⁷⁰Ni in the p3/2–f5/2–p1/2–g9/2 shell model with a contact force

⁷⁰Ni is modelled as 14 neutrons outside an inert ⁵⁶Ni core, in the finite basis of the orbits 1p3/2, 0f5/2, 1p1/2 and 0g9/2 at ε = 0, 0.8, 1.1 and 3.5 MeV. They interact only through the contact force −C b³ δ(r₁ − r₂), for oscillator orbitals of length b, with C = 80 MeV. Bound the ground-state energy E, the lowest of 24,426 levels.

Bounds are rounded outwards (lower ones down, upper ones up). Gaps come from the printed numbers, and each set of other percentages is rounded to sum to 100%, counting any unlisted rest.

Some diagonal elements of the interaction V, in MeV:
f5/2–f5/2, J = 0, 2, 4: −2.92, −0.67, −0.28
f5/2–p1/2, J = 2, 3: −0.66, 0
f5/2–g9/2, J = 2…7: 0, −0.21, 0, −0.45, 0, −1.19
p1/2–p1/2, J = 0: −1.44
p1/2–g9/2, J = 4, 5: 0, −0.46
g9/2–g9/2, J = 0, 2, 4, 6, 8: −3.83, −0.93, −0.48, −0.29, −0.15
Between J = 0 pairs in p3/2, f5/2, p1/2, g9/2, V ≈ [−2.88, −1.34, −2.04, −1.61; −1.34, −2.92, −0.95, −3.14; −2.04, −0.95, −1.44, −1.14; −1.61, −3.14, −1.14, −3.83].

Average over all determinants of (p3/2)⁴ (f5/2)⁶ (p1/2)² (g9/2)². Pair counts times means of the unrounded V are 6·(−0.9603) for p3/2–p3/2, 24·(−0.2738) for p3/2–f5/2, 8·(−0.7203) for p3/2–p1/2, 8·(−0.2546) for p3/2–g9/2, 15·(−0.5837) for f5/2–f5/2, 12·(−0.2738) for f5/2–p1/2, 12·(−0.4053) for f5/2–g9/2, 1·(−1.4405) for p1/2–p1/2, 4·(−0.2546) for p1/2–g9/2 and 1·(−0.4254) for g9/2–g9/2. With Σε = 14, this centroid gives E ≤ −25.92.

H is the sum over 91 pairs of V + (ε₁ + ε₂)/13, whose lowest eigenvalues are at least −7.969 (J = 0⁺), −2.497 (J = 0⁺), −2.466 (J = 2⁺), −1.107 (J = 2⁺), −0.961 (J = 4⁺) and −0.860 (J = 7⁻). So E ≥ 91·(−7.969) ≥ −725.18. By Yang's bound one pair state holds at most 14·10/(2·22) = 35/11 pairs, so filling the multiplets gives E ≥ (35/11)·(−7.969) + (35/11)·(−2.497) + (175/11)·(−2.466) + (175/11)·(−1.107) + (315/11)·(−0.961) + (266/11)·(−0.860) ≥ −138.46.

Minimizing ⟨H⟩ over two-body density matrices that obey necessary conditions gives a lower bound. Coupled to good angular momentum, the matrix has 65 entries. D, Q and G require ⟨O†O⟩ ≥ 0 for O = aa, a†a† and a†a, and T1 and T2 require ⟨O†O + OO†⟩ ≥ 0 for a†a†a† and a†a†a, in blocks labelled by the rank and parity of O. Where a row's optimum clearly violates a block not yet imposed, one is named.
conditions | blocks, largest size | E ≥ | gap | violated eigenvalue | time
D | 13, 6 | −725.104 | 7452% | G(1⁺): −9.2 | 30 ms
DQ | 26, 6 | −227.933 | 2082% | G(1⁺): −2.3 | 50 ms
DG | 29, 9 | −36.369 | 13% | Q(0⁺): −0.35 | 80 ms
DQG | 42, 9 | −35.648 | 5.1% | T2(5/2⁺): −0.056 | 90 ms
+T1 | 63, 16 | −35.648 | 5.1% | T2(11/2⁺): −0.046 | 0.2 s
+T2 | 88, 50 | −35.230 | 0.56% | – | 1 s
From above, Hartree–Fock (80 ms) gives −26.885, seniority 0 (20 states, 8 ms) gives −35.142 and diagonalization in the better parity sector (12,240 states, 0.7 s) gives −35.178. So −35.230 ≤ E ≤ −35.178 MeV, with the lower bound from the +T2 row, whose own certificate isn't printed. Gaps to that upper bound are shares of 9.258 MeV, the trial state's gain below the centroid.

In the trial state, the DQG certificate's squares make up its gap of 0.470 MeV (Q 70%, G 30%). Of its 16 G blocks, these matter most. Listed, from unrounded values, are the lowest eigenvalue at the DQ optimum, the MeV lost if the block is dropped, its squares' value in the trial state, and the main transitions in its leading square.
block | eigenvalue | loss | value | transitions
(1⁺) | −2.28 | 4.7 | 0.003 | 30% g9/2→g9/2, 30% p3/2→p3/2, 14% f5/2→f5/2
(3⁺) | −2.28 | 0.47 | 0.01 | 78% g9/2→g9/2, 15% p3/2→p3/2
(2⁻) | −2.23 | 0.12 | 0.03 | 80% g9/2→f5/2, 20% f5/2→g9/2
(3⁻) | −2.23 | 0.085 | 0.02 | 61% g9/2→p3/2, 24% g9/2→f5/2, 9% p3/2→g9/2
(4⁻) | −2.23 | 0.062 | 0.03 | 57% g9/2→f5/2, 23% g9/2→p1/2, 10% f5/2→g9/2
(5⁻) | −2.23 | 0.051 | 0.01 | 32% g9/2→p1/2, 30% g9/2→f5/2, 22% g9/2→p3/2
(6⁻) | −2.23 | 0.012 | 0.03 | 85% g9/2→f5/2, 9% f5/2→g9/2, 6% g9/2→p3/2
(2⁺) | −2.15 | 0.0052 | 0.01 | 30% p1/2→p3/2, 20% p3/2→p1/2, 16% f5/2→p3/2

The orbits' occupations (uncertified), and the number of pairs in the fullest J = 0 state, with I the total spin:
optimum | p3/2 | f5/2 | p1/2 | g9/2 | pairs | ⟨I²⟩
DQ | 2.69 | 3.82 | 1.30 | 6.20 | 28.27 | −712.1
DQG | 3.62 | 4.95 | 1.73 | 3.70 | 2.53 | 0.0
+T1 | 3.62 | 4.95 | 1.73 | 3.70 | 2.53 | 0.0
+T2 | 3.61 | 4.89 | 1.72 | 3.78 | 2.57 | 0.1
Hartree–Fock | 4.00 | 6.00 | 2.00 | 2.00 | 1.00 | 9.0
seniority 0 | 3.60 | 4.85 | 1.71 | 3.84 | 2.60 | 0
diagonalization | 3.61 | 4.87 | 1.71 | 3.81 | 2.58 | 0

With ⟨H⟩ ≤ −35.17 added, the last rung proves that the lowest state has, on average, 3.46 to 3.74 nucleons in p3/2, 4.66 to 5.10 in f5/2, 1.59 to 1.83 in p1/2 and 3.50 to 4.08 in g9/2. So f5/2 holds at least 0.90 fewer than the 6 of simple filling.